Ground-state bootstrap of a loop of four Josephson junctions

Superconducting islands 1, 2 and 3 and the ground, 0, are joined by the junctions 1–2, 1–3 (flux phase π), 2–0 and 3–0. A junction of the default area, 1, has capacitance C and Josephson energy 1, in units of e²/2C. H = 4nᵀc⁻¹n + V, where c is the capacitance matrix in units of C, nⱼ = −i ∂/∂φⱼ counts Cooper pairs, with no cut-off, and
  V = −cos φ₂ − cos φ₃ + cos(φ₁ − φ₃) − cos(φ₁ − φ₂).
Bound the ground energy E₀ on both sides.

Bounds, including derived ones, are rounded outwards (lower ones down, upper ones up). Gaps and growth factors come from the printed numbers.

Here c = [2, −1, −1; −1, 2, 0; −1, 0, 2], so the charging energy is 4n₁² + 4n₁n₂ + 4n₁n₃ + 3n₂² + 2n₂n₃ + 3n₃². The ground state is invariant under (φ₁, φ₂, φ₃) → (−φ₁, −φ₂, −φ₃) and (φ₁, φ₂, φ₃) → (φ₁ + π, φ₃, φ₂). For an angle θ, write i[H, θ] = 2κm with [θ, m] = i, and V′ = i[m, V]. The stationarity of m sin tθ is the recursion 2κt⟨m cos tθ m⟩ = ⟨V′ sin tθ⟩ − ½κt³⟨cos tθ⟩. For instance, at t = 1:
  θ = φ₁ − φ₃: κ = 3, m = (2n₁ + n₂ − n₃)/3, V′ = (sin φ₂ − sin φ₃ − 3 sin(φ₁ − φ₃) + sin(φ₁ − φ₂))/3
    ⟨m cos θ m⟩ = (−3 + ⟨cos φ₁⟩ − 9⟨cos(φ₁ − φ₃)⟩ + ⟨cos(φ₂ − φ₃)⟩ − ⟨cos(φ₁ + φ₂ − φ₃)⟩ − ⟨cos(φ₁ − 2φ₃)⟩ + ⟨cos(φ₁ − φ₂ − φ₃)⟩ + 3⟨cos(2φ₁ − 2φ₃)⟩ − ⟨cos(2φ₁ − φ₂ − φ₃)⟩)/36
  θ = φ₂: κ = 3, m = (2n₁ + 3n₂ + n₃)/3, V′ = (3 sin φ₂ + sin φ₃ − sin(φ₁ − φ₃) − sin(φ₁ − φ₂))/3
    ⟨m cos θ m⟩ = (3 + ⟨cos φ₁⟩ − 9⟨cos φ₂⟩ − 3⟨cos 2φ₂⟩ − ⟨cos(φ₂ + φ₃)⟩ + ⟨cos(φ₂ − φ₃)⟩ + ⟨cos(φ₁ + φ₂ − φ₃)⟩ − ⟨cos(φ₁ − φ₂ − φ₃)⟩ − ⟨cos(φ₁ − 2φ₂)⟩)/36

For a real periodic F, H is the local energy ε = (H exp F)/exp F plus a positive form in the operators ∂ⱼ − ∂ⱼF. Take
  F = 0.24 cos φ₂ + 0.24 cos φ₃ − 0.24 cos(φ₁ − φ₃) + 0.24 cos(φ₁ − φ₂)
  ∂₁F = 0.24 sin(φ₁ − φ₃) − 0.24 sin(φ₁ − φ₂)
  ∂₂F = −0.24 sin φ₂ + 0.24 sin(φ₁ − φ₂)
  ∂₃F = −0.24 sin φ₃ − 0.24 sin(φ₁ − φ₃)
  ε = −0.3456 − 0.28 cos φ₂ − 0.28 cos φ₃ + 0.28 cos(φ₁ − φ₃) − 0.28 cos(φ₁ − φ₂) + 0.0864 cos 2φ₂ + 0.0576 cos(φ₂ + φ₃) + 0.0864 cos 2φ₃ − 0.0576 cos(φ₁ + φ₂ − φ₃) − 0.0576 cos(φ₁ − 2φ₃) + 0.0576 cos(φ₁ − φ₂ + φ₃) + 0.0576 cos(φ₁ − 2φ₂) + 0.0864 cos(2φ₁ − 2φ₃) − 0.0576 cos(2φ₁ − φ₂ − φ₃) + 0.0864 cos(2φ₁ − 2φ₂)
A sum of squares proves ε ≥ −0.9, so E₀ ≥ −0.9.

At level L, an operator O combines products of up to L of V's exponentials, and of up to L − 1 with one nⱼ. Every state has ⟨O†O⟩ ≥ 0, and the ground state is stationary and has ⟨O†[H, O]⟩ ≥ 0 too. The least and greatest ⟨H⟩ that they allow bound E₀, by exactly checked semidefinite duals. The gap is from the lower bound to the best trial energy, relative to the energy gained from V, −E₀ ≈ 0.590.

L | operators | lower, from ⟨O†O⟩ alone | lower | upper | gap | seconds
1 | 12 | −0.916 | −0.678 | none | 0.15 | 0.1
2 | 62 | −0.5988 | −0.5918 | 1.053 | 0.0037 | 2

Trial states give E₀ ≤ −0.318 (a product state) and E₀ ≤ −0.5896 (all |nⱼ| ≤ 9). The bootstrap's upper bound can't pass about 0.17, the ground energy with n shifted by (0, 0.5, 0.5), whose commutators are the same. With constraints left out at level 2:

restriction | lower | distance from the best trial energy grows by
no exponential multiplies an nⱼ | −0.607 | ×7.9
only multiples of one term's angle | −0.5981 | ×3.9
⟨O†[H, O]⟩ ≥ 0 only at level 1, stationarity kept | −0.5983 | ×4.0
no new operator uses φ₁ − φ₃ or φ₁ − φ₂ | −0.629 | ×18
no new operator uses φ₂ or φ₃ | −0.629 | ×18

The constraints bound other means too. The last two columns are uncertified.

mean of | certified at level 2, with ⟨H⟩ ≤ the trial energy | an optimum of ⟨O†O⟩ ≥ 0 at level 1 | product state
cos(φ₁ − φ₂) | [0.259, 0.277] | 0.36 | 0 within 10⁻⁴
cos φ₂ | [0.259, 0.277] | 0.36 | 0.31
n₁² | [0.075, 0.086] | 0.089 | 0 within 10⁻⁴
n₁n₂ | [−0.0429, −0.0376] | −0.045 | 0 within 10⁻⁴
n₃² | [0.0772, 0.0837] | 0.089 | 0.049

O = −sin φ₂ + sin φ₃ − sin(φ₁ − φ₃) − sin(φ₁ − φ₂) has zero mean, ⟨O[H, O]⟩ ≤ 5.821 and ⟨O²⟩ ≥ 2.311, so E₁ − E₀ ≤ 2.519 (diagonalization gives 2.227). With a flux phase of 0 on junction 1–3 instead, level 2 and a trial state put E₀ in [−0.7111, −0.7040], lower by at least 0.112. With a flux phase of π/2 on junction 1–3 instead, level 2 and a trial state put E₀ in [−0.6530, −0.6492], lower by at least 0.0574. Second-order perturbation theory gives −0.6667, which is provably too low.